Free energy of the hard-core lattice gas on the body-centred cubic lattice

The infinite body-centred cubic lattice has a site at each integer (x,y,z). Bonds join sites that differ by (1,0,0), (0,1,0), (0,0,1) or (1,1,1). Each site holds n = 0 or 1 particles. The Boltzmann weight has a factor (1 − nᵢnⱼ) for each bond and (2/3)^nᵢ for each site. Z sums these weights on a box of N sites with free boundaries. Bound p = lim (ln Z)/N, which is −βf per site.

Bounds are rounded outwards (lower ones down, upper ones up). Gaps and percentages come from the printed numbers, unless stated otherwise.

Label sublattices by x + y + z mod 2, and give the states 0, 1 independent probabilities (1, 0) on sublattice 0; (3/5, 2/5) on sublattice 1, which breaks no exclusion. By Gibbs–Bogoliubov, p is at least any state's entropy plus its mean log weight, here 0.3365 + (1/5) ln(2/3), so p ≥ 0.2554.

Order the sites by z, then y, then x, and write the weight as a product of one factor W per site, which depends on that site and on a few earlier ones, its shield. Summing over the last site turns its W into a number R(shield), and so on backwards, so each site multiplies Z by between min R and max R. Moving a positive factor from some sites in one W to their translates in another leaves p unchanged, and can make R more even. Site 0 is the origin, and its shield is the first k of 1, 2, … = (−1,0,0), (0,−1,0), (0,0,−1), (−1,−1,−1), (1,−1,0), (0,1,−1), (1,0,−1), (−1,−1,0), (−1,0,−1), (0,−1,−1), (1,1,−1), (−1,1,−1), (2,−1,0), (0,2,−1). States that break an exclusion within the shield cannot occur, and are left out.

With nothing moved, only the sites that interact with site 0 matter.
W = (1 − n₀n₁)(1 − n₀n₂)(1 − n₀n₃)(1 − n₀n₄) · (2/3)^n₀, so R(0000) = 1 + 2/3 = 5/3, and otherwise R = 1.
Hence 1 ≤ e^p ≤ 5/3, and 0.000 ≤ p ≤ 0.511.

At k = 4, move factors from 1 to 0; 2 to 0; 3 to 0 and 4 to 0.
W = (1 − n₀n₁)(1 − n₀n₂)(1 − n₀n₃)(1 − n₀n₄) · (2/3)^n₀ · (10/11)^(4n₀ − n₁ − n₂ − n₃ − n₄), so R(0000) = 1 + 0.455 = 1.455, R(0001) = R(0010) = R(0100) = R(1000) = 1.100, R(0111) = R(1011) = R(1101) = R(1110) = 1.331, R(1111) = 1.464, and otherwise R = 1.210.
Hence, rounding outwards, 1.100 ≤ e^p ≤ 1.465, and 0.095 ≤ p ≤ 0.382.

Next, arbitrary moved factors are optimized for each side separately, the lower one by a local search. The upper bound is then the Markov entropy decomposition, which replaces the entropy per site by that of a site given its shield. Gaps are relative to Δ ≈ 0.269, the midpoint of the best bounds.
k | shield states | p ≥ | p ≤ | gap/Δ | time
4 | 16 | 0.233 | 0.377 | 54% | 0.08 s
5 | 24 | 0.233 | 0.326 | 35% | 0.09 s
6 | 36 | 0.233 | 0.326 | 35% | 0.1 s
7 | 60 | 0.233 | 0.299 | 25% | 0.1 s
8 | 70 | 0.233 | 0.299 | 25% | 0.1 s
10 | 130 | 0.233 | 0.283 | 19% | 0.1 s
12 | 261 | 0.250 | 0.283 | 12% | 0.2 s
14 | 744 | 0.251 | 0.283 | 12% | 0.5 s

Adding (1,−1,0) at k = 5 divides the gap by 1.5, while adding (−1,−1,0) at k = 8 doesn't change it to the digits shown. No lower bound in the table beats the product state's, so the result is 0.2554 ≤ p ≤ 0.283. The Bethe approximation, 0.2629, is not excluded by the bounds. At k = 12, the upper bound is 0.511 with nothing moved, 0.377 with one-site factors, 0.305 with pairs, 0.288 with triples and 0.283 with four-site factors, as with all factors. Leaving one site that doesn't interact with site 0 out of the k = 12 shield raises the unrounded upper bound by these shares of Δ: (1,−1,0) 6.0%, (0,1,−1) 6.0%, (1,0,−1) 5.9%, (−1,−1,0) 6.0%, (−1,0,−1) 5.9%, (0,−1,−1) 6.0%, (1,1,−1) under 0.001%, (−1,1,−1) under 0.001%.

The local distribution that attains the k = 14 upper bound has, uncertified, ⟨nᵢ⟩ = 0.182, against 0.200 in the product state. With the weight (2/3)^(nᵢ) changed to w^(nᵢ), w = 4/9 gives p ≤ 0.2166 and w = 1 gives p ≤ 0.3656. As p is convex in ln w, with slope ⟨nᵢ⟩, chords to p ≥ 0.2554 prove 0.09 ≤ ⟨nᵢ⟩ ≤ 0.28, averaged over sites. For the entropy s = p − ⟨nᵢ⟩ ln(2/3) that means 0.29 ≤ s ≤ 0.40, out of ln 2 = 0.693.